Cutting a C₁₄H₁₄ anion with one hexagon into fragments: lower bounds in the Hubbard model

The neutral parent is C₁₄H₁₄, with the SMILES [CH2]C(=C)C=C1C=CC(=C)C=C1C([CH2])=C. Its 14 carbons, numbered in that order, have one π orbital each, and the 14 bonds are 1–2–3, 4–5–6–7–8–9, 10–11–12–13, 2–4, 5–11, 8–10 and 12–14. The Hamiltonian is H = −t Σ hᵢⱼ + U Σ nᵢ↑nᵢ↓, where hᵢⱼ = Σσ (c†ᵢσ cⱼσ + h.c.) hops along a bond. Here t = 1 and U = 4, so energies are in units of t.

We bound E₀, the lowest energy of this finite lattice model with 15 π electrons, using interacting pieces of at most six atoms.

Bounds are rounded outwards (lower ones down, upper ones up, after a tiny safety margin that can shift even round values). Gaps and percentages come from the printed numbers.

From above, the best determinant found gives −3.306 and a matrix-product state of bond dimension 200 gives E₀ ≤ −4.841, with a hopping energy of −13.2. For a lower bound, put xᵢ = nᵢ − 1 and qᵢ = xᵢ²/2. Since Σxᵢ = 1, the on-site terms equal 4Σqᵢ + 2, and any multiple μ(Σxᵢ − 1) can be subtracted. If H is cut into pieces, E₀ is at least the sum of their lowest eigenvalues, each taken over all electron numbers N and spins S (Anderson's bound).

Start with the bonds. Each term is shared equally among those of the 14 pieces that contain it. Here μ = 2.4, which leaves a constant of 4.4. Like pieces share a row.

piece | how many | N, S | energy ≥
−h₁₂ + 4q₁ + (4/3)q₂ − 2.4x₁ − 0.8x₂ | 5 | 3, 1/2 | −1.276
−h₂₄ + (4/3)q₂ + 2q₄ − 0.8x₂ − 1.2x₄ | 6 | 2, 0 | −1.350
−h₅,₁₁ + (4/3)(q₅ + q₁₁) − 0.8(x₅ + x₁₁) | 2 | 2, 0 | −1.442
−h₆₇ + 2(q₆ + q₇) − 1.2(x₆ + x₇) | 1 | 2, 0 | −1.237

So E₀ ≥ 4.4 − 5×1.276 − 6×1.350 − 2×1.442 − 1.237 = −14.201. The pieces' ground states disagree: ⟨q₂⟩ is 0.158 in {2, 4} but 0.217 in {2, 3} (the symmetry-averaged trial state has 0.138). Moving a little of a term to the piece where it contributes the higher energy raises the sum.

The next table tunes the shares, then adds a free-electron piece that spans the whole graph (its minimum is −Σ|one-electron levels|), and then lets overlapping pieces trade terms Sᵢ·Sⱼ, xᵢxⱼ and longer hops that cancel in the sum. Each entry has its own tuned μ. A piece that lies inside a larger one is dropped. A linking piece is a bond that those rings miss, with its neighbours if that makes at most six.

pieces | how many | atoms in each | equal | tuned | free piece | trades | gap/hopping energy | seconds
bonds | 14 | 2 | −14.01 | −13.87 | −9.80 | −9.80 | 38% | 1.6
stars (an atom and its neighbours) | 9 | 3–4 | −7.04 | −6.11 | −6.11 | −6.06 | 9.2% | 3.9
connected triples | 19 | 3 | −8.56 | −8.01 | −7.73 | −7.50 | 20% | 4.8
hexagons with linking pieces | 5 | 4–6 | −6.46 | −5.64 | −5.64 | −5.50 | 5.0% | 12
connected sets of four | 26 | 4 | −8.42 | −6.02 | −6.02 | −5.87 | 7.8% | 17
bonds with all their neighbours | 9 | 4–6 | −6.97 | −5.58 | −5.58 | −5.44 | 4.5% | 23

For the bonds with all their neighbours, the three steps remove 65%, 0% and 7% of the equal shares' gap.

Here is a whole certificate on the bonds with all their neighbours, with the shares from the column “tuned” rounded. Here μ = 1.1, which leaves a constant of 3.1. Three pieces are left with no terms. A piece's slack is its mean in the trial state less its bound.

piece | copies | N, S | energy ≥ | slack
−(h₁₂ + h₂₃ + h₂₄) − 0.3h₄₅ + 4(q₁ + q₂ + q₃) + 2.8q₄ + 0.5q₅ − 1.1(x₁ + x₂ + x₃) − 0.8x₄ − 0.2x₅ | 1 | 6, 1 | −1.890 | 0.084
−0.7h₄₅ − h₅₆ − 0.55(h₅,₁₁ + h₆₇) + 1.2q₄ + 3.1q₅ + 3.4q₆ + 0.95q₇ + 0.55q₁₁ − 0.3x₄ − 0.85x₅ − 0.75x₆ − 0.4x₇ − 0.1x₁₁ | 1 | 6, 0 | −1.907 | 0.254
0.05(q₅ + q₁₁) | 1 | 2, 0 or 2, 1 | −0.001 | 0.017
−0.45h₅,₁₁ − 0.75h₁₀,₁₁ − (h₁₁,₁₂ + h₁₂,₁₃ + h₁₂,₁₄) + 0.35q₅ + 1.45q₁₀ + 3.15q₁₁ + 4(q₁₂ + q₁₃ + q₁₄) − 0.05x₅ − 0.45x₁₀ − 0.85x₁₁ − 1.1(x₁₂ + x₁₃ + x₁₄) | 1 | 7, 1/2 | −2.546 | 0.192
−0.45h₆₇ − 0.75h₇₈ − 0.65h₈₉ − 0.55h₈,₁₀ + 0.6q₆ + 2.7q₇ + 2.6q₈ + 2.65q₉ + 0.95q₁₀ − 0.35x₆ − 0.65x₇ − 0.7x₈ − 0.75x₉ − 0.25x₁₀ | 1 | 6, 0 | −1.537 | 0.142
−0.25(h₇₈ + h₁₀,₁₁) − 0.35h₈₉ − 0.45h₈,₁₀ + 0.35q₇ + 1.4q₈ + 1.35q₉ + 1.6q₁₀ + 0.25q₁₁ − 0.05x₇ − 0.4(x₈ + x₁₀) − 0.35x₉ − 0.15x₁₁ | 1 | 5, 1/2 | −0.842 | 0.092

So E₀ ≥ 3.1 − 1.890 − 1.907 − 0.001 − 2.546 − 1.537 − 0.842 = −5.623. The slacks add up to 0.781, which is this certificate's gap up to rounding, and 33% of that lies in the piece on {4, 5, 6, 7, 11}. The best entry in the table of all the cuts gives −5.44 ≤ E₀ ≤ −4.841.